Ising sawtooth chain, with J₁, J₂, J₃ and h

Each cell of an infinite sawtooth chain has spins a and b, each ±1. A prime marks a spin of the previous cell, and a double prime one of the cell before that. The energy is the sum over cells of w = J₁aa′ + J₂(ab + ab′) + J₃(ba′ + ab″) − h(a + b). Bound the least energy per cell, E₀, over all sequences, for (J₁, J₂, J₃, h) = (4, −2, 5, 3), (1, 2, −1, 4) and (1, 2, −2, 5).

Write a cell (a, b) as U = ++, X = +−, Y = −+ or D = −−. A sequence is a walk v → v′ on 16 states, the last two cells, and w(x) is the cost of appending x. For any function u, u(v′) − u(v) telescopes, so E₀ ≥ min [w + u(v′) − u(v)] over all steps. Any cycle's mean cost is an upper bound, and the best u reaches the minimum mean cycle.

For (4, −2, 5, 3), no step is cheaper than appending U to XY, so E₀ ≥ −4 − 4 − 10 − 6 = −24. Let fₖ(v) = min [w + fₖ₋₁(v′)], with f₀ = 0, be the least cost of k steps from v.

v | w(U) | w(X) | w(Y) | w(D) | f₁ | f₂ | f₃ | f₄
UU | 4 | 4 | 0 | −8 | −8 | −18 | −38 | −46
UX | 8 | 8 | −4 | −12 | −12 | −32 | −38 | −50
UY | −14 | 6 | −2 | 10 | −14 | −22 | −32 | −52
UD | −10 | 10 | −6 | 6 | −10 | −30 | −38 | −48
XU | −6 | −6 | 10 | 2 | −6 | −18 | −38 | −44
XX | −2 | −2 | 6 | −2 | −2 | −22 | −28 | −40
XY | −24 | −4 | 8 | 20 | −24 | −32 | −42 | −62
XD | −20 | 0 | 4 | 16 | −20 | −26 | −38 | −58
YU | 4 | 4 | 0 | −8 | −8 | −18 | −38 | −46
YX | 8 | 8 | −4 | −12 | −12 | −32 | −38 | −50
YY | −14 | 6 | −2 | 10 | −14 | −22 | −32 | −52
YD | −10 | 10 | −6 | 6 | −10 | −30 | −38 | −48
DU | −6 | −6 | 10 | 2 | −6 | −18 | −38 | −44
DX | −2 | −2 | 6 | −2 | −2 | −22 | −28 | −40
DY | −24 | −4 | 8 | 20 | −24 | −32 | −42 | −62
DD | −20 | 0 | 4 | 16 | −20 | −26 | −38 | −58

Cutting the walk into free pieces of k steps gives E₀ ≥ min fₖ/k = −24, −16, −14, −31/2. Karp's algorithm finds the cycle (UXD), which gives E₀ ≤ −38/3, leaving gaps of 40%, 12%, 4.7%, 9.9%. Gaps are relative to the full range of the energy per cell, from the minimum to the maximum mean cycle, 86/3. Take u = min [fₖ + (38/3)k] over k = 0 to 4. Then no excess Δ = w + u(v′) − u(v) + 38/3 is negative:

v | u | Δ(U) | Δ(X) | Δ(Y) | Δ(D)
UU | 0 | 50/3 | 10 | 34/3 | 0
UX | −20/3 | 82/3 | 82/3 | 4 | 0
UY | −4/3 | 0 | 40/3 | 32/3 | 58/3
UD | −14/3 | 22/3 | 82/3 | 0 | 16
XU | 0 | 20/3 | 0 | 64/3 | 10
XX | 0 | 32/3 | 32/3 | 22/3 | 10/3
XY | −34/3 | 0 | 40/3 | 92/3 | 118/3
XD | −22/3 | 0 | 20 | 38/3 | 86/3
YU | 0 | 50/3 | 10 | 34/3 | 0
YX | −20/3 | 82/3 | 82/3 | 4 | 0
YY | −4/3 | 0 | 40/3 | 32/3 | 58/3
YD | −14/3 | 22/3 | 82/3 | 0 | 16
DU | 0 | 20/3 | 0 | 64/3 | 10
DX | 0 | 32/3 | 32/3 | 22/3 | 10/3
DY | −34/3 | 0 | 40/3 | 92/3 | 118/3
DD | −22/3 | 0 | 20 | 38/3 | 86/3

Δ vanishes along XD → DU → UX → XD, which repeats (UXD), so E₀ = (2J₂ − J₁ − 6J₃)/3 = −38/3. The only other such cycle, (UDY), shares no state with it, so there is no residual entropy. Now vary h ≥ 0 alone. As E₀ is concave, certificates at the crossings and limits (not shown) prove the whole table.

a ground state | E₀ | range
(UXD) | −38/3 | 0 ≤ h ≤ 26/3
(UY) | −4 − h | 26/3 ≤ h ≤ 14
(U) | 10 − 2h | h ≥ 14

For (1, 2, −1, 4), no step is cheaper than appending U to UX, so E₀ ≥ 1 − 2 − 8 = −9.

v | w(U) | w(X) | w(Y) | w(D) | f₁ | f₂ | f₃ | f₄
UU | −5 | 1 | −5 | 9 | −5 | −10 | −17 | −24
UX | −9 | −3 | −1 | 13 | −9 | −16 | −21 | −28
UY | −5 | −3 | −1 | 9 | −5 | −12 | −19 | −24
UD | −9 | −7 | 3 | 13 | −9 | −16 | −21 | −28
XU | −3 | 3 | −7 | 7 | −7 | −12 | −19 | −26
XX | −7 | −1 | −3 | 11 | −7 | −14 | −19 | −26
XY | −3 | −1 | −3 | 7 | −3 | −10 | −17 | −22
XD | −7 | −5 | 1 | 11 | −7 | −14 | −19 | −26
YU | −5 | 1 | −5 | 9 | −5 | −10 | −17 | −24
YX | −9 | −3 | −1 | 13 | −9 | −16 | −21 | −28
YY | −5 | −3 | −1 | 9 | −5 | −12 | −19 | −24
YD | −9 | −7 | 3 | 13 | −9 | −16 | −21 | −28
DU | −3 | 3 | −7 | 7 | −7 | −12 | −19 | −26
DX | −7 | −1 | −3 | 11 | −7 | −14 | −19 | −26
DY | −3 | −1 | −3 | 7 | −3 | −10 | −17 | −22
DD | −7 | −5 | 1 | 11 | −7 | −14 | −19 | −26

So E₀ ≥ min fₖ/k = −9, −8, −7, −7. Karp's algorithm finds the cycle (UYX), which gives E₀ ≤ −19/3, leaving gaps of 15%, 9.6%, 3.8%, 3.8%. Gaps are relative to the full range, 52/3. Take u = min [fₖ + (19/3)k] over k = 0 to 4. Then no excess Δ = w + u(v′) − u(v) + 19/3 is negative:

v | u | Δ(U) | Δ(X) | Δ(Y) | Δ(D)
UU | 0 | 4/3 | 4 | 4/3 | 12
UX | −10/3 | 0 | 16/3 | 26/3 | 64/3
UY | 0 | 4/3 | 0 | 16/3 | 12
UD | −10/3 | 0 | 4/3 | 38/3 | 64/3
XU | −2/3 | 4 | 20/3 | 0 | 32/3
XX | −4/3 | 0 | 16/3 | 14/3 | 52/3
XY | 0 | 10/3 | 2 | 10/3 | 10
XD | −4/3 | 0 | 4/3 | 26/3 | 52/3
YU | 0 | 4/3 | 4 | 4/3 | 12
YX | −10/3 | 0 | 16/3 | 26/3 | 64/3
YY | 0 | 4/3 | 0 | 16/3 | 12
YD | −10/3 | 0 | 4/3 | 38/3 | 64/3
DU | −2/3 | 4 | 20/3 | 0 | 32/3
DX | −4/3 | 0 | 16/3 | 14/3 | 52/3
DY | 0 | 10/3 | 2 | 10/3 | 10
DD | −4/3 | 0 | 4/3 | 26/3 | 52/3

Δ vanishes along YX → XU → UY → YX, which repeats (UYX), so E₀ = (6J₃ − J₁ − 2J₂ − 2h)/3 = −19/3. No other cycle ties. A cheapest fault, …(UYX) UYUYX (UYX)…, pays 4/3 on UY → YU and 4/3 on YU → UY, or 8/3 in all. Now vary h ≥ 0 alone.

a ground state | E₀ | range
(UYX) | (−11 − 2h)/3 | 0 ≤ h ≤ 5
(U) | 3 − 2h | h ≥ 5

For (1, 2, −2, 5), no step is cheaper than appending U to UX, so E₀ ≥ 1 − 4 − 10 = −13.

v | w(U) | w(X) | w(Y) | w(D) | f₁ | f₂ | f₃ | f₄
UU | −9 | 1 | −5 | 13 | −9 | −18 | −27 | −36
UX | −13 | −3 | −1 | 17 | −13 | −22 | −29 | −40
UY | −7 | −5 | 1 | 11 | −7 | −18 | −27 | −34
UD | −11 | −9 | 5 | 15 | −11 | −20 | −27 | −38
XU | −5 | 5 | −9 | 9 | −9 | −16 | −27 | −36
XX | −9 | 1 | −5 | 13 | −9 | −18 | −25 | −36
XY | −3 | −1 | −3 | 7 | −3 | −14 | −23 | −30
XD | −7 | −5 | 1 | 11 | −7 | −16 | −23 | −34
YU | −9 | 1 | −5 | 13 | −9 | −18 | −27 | −36
YX | −13 | −3 | −1 | 17 | −13 | −22 | −29 | −40
YY | −7 | −5 | 1 | 11 | −7 | −18 | −27 | −34
YD | −11 | −9 | 5 | 15 | −11 | −20 | −27 | −38
DU | −5 | 5 | −9 | 9 | −9 | −16 | −27 | −36
DX | −9 | 1 | −5 | 13 | −9 | −18 | −25 | −36
DY | −3 | −1 | −3 | 7 | −3 | −14 | −23 | −30
DD | −7 | −5 | 1 | 11 | −7 | −16 | −23 | −34

So E₀ ≥ min fₖ/k = −13, −11, −29/3, −10. Karp's algorithm finds the cycle (U), which gives E₀ ≤ −9, leaving gaps of 20%, 10%, 3.3%, 5.0%. Gaps are relative to the full range, 20. Take u = min [fₖ + 9k] over k = 0 to 4. Then no excess Δ = w + u(v′) − u(v) + 9 is negative:

v | u | Δ(U) | Δ(X) | Δ(Y) | Δ(D)
UU | 0 | 0 | 6 | 4 | 20
UX | −4 | 0 | 10 | 12 | 30
UY | 0 | 2 | 0 | 10 | 18
UD | −2 | 0 | 2 | 16 | 26
XU | 0 | 4 | 10 | 0 | 16
XX | 0 | 0 | 10 | 4 | 22
XY | 0 | 6 | 4 | 6 | 14
XD | 0 | 2 | 4 | 10 | 20
YU | 0 | 0 | 6 | 4 | 20
YX | −4 | 0 | 10 | 12 | 30
YY | 0 | 2 | 0 | 10 | 18
YD | −2 | 0 | 2 | 16 | 26
DU | 0 | 4 | 10 | 0 | 16
DX | 0 | 0 | 10 | 4 | 22
DY | 0 | 6 | 4 | 6 | 14
DD | 0 | 2 | 4 | 10 | 20

Δ vanishes along UU → UU, which repeats (U), so E₀ = J₁ + 2J₂ + 2J₃ − 2h = −9. The only other such cycle, (UYX), shares no state with it, so there is no residual entropy. Now vary J₃ alone.

a ground state | E₀ | range
(U) | 2J₃ − 5 | J₃ ≤ −1/2
(UY) | −6 | −1/2 ≤ J₃ ≤ 3/2
(X) | −3 − 2J₃ | J₃ ≥ 3/2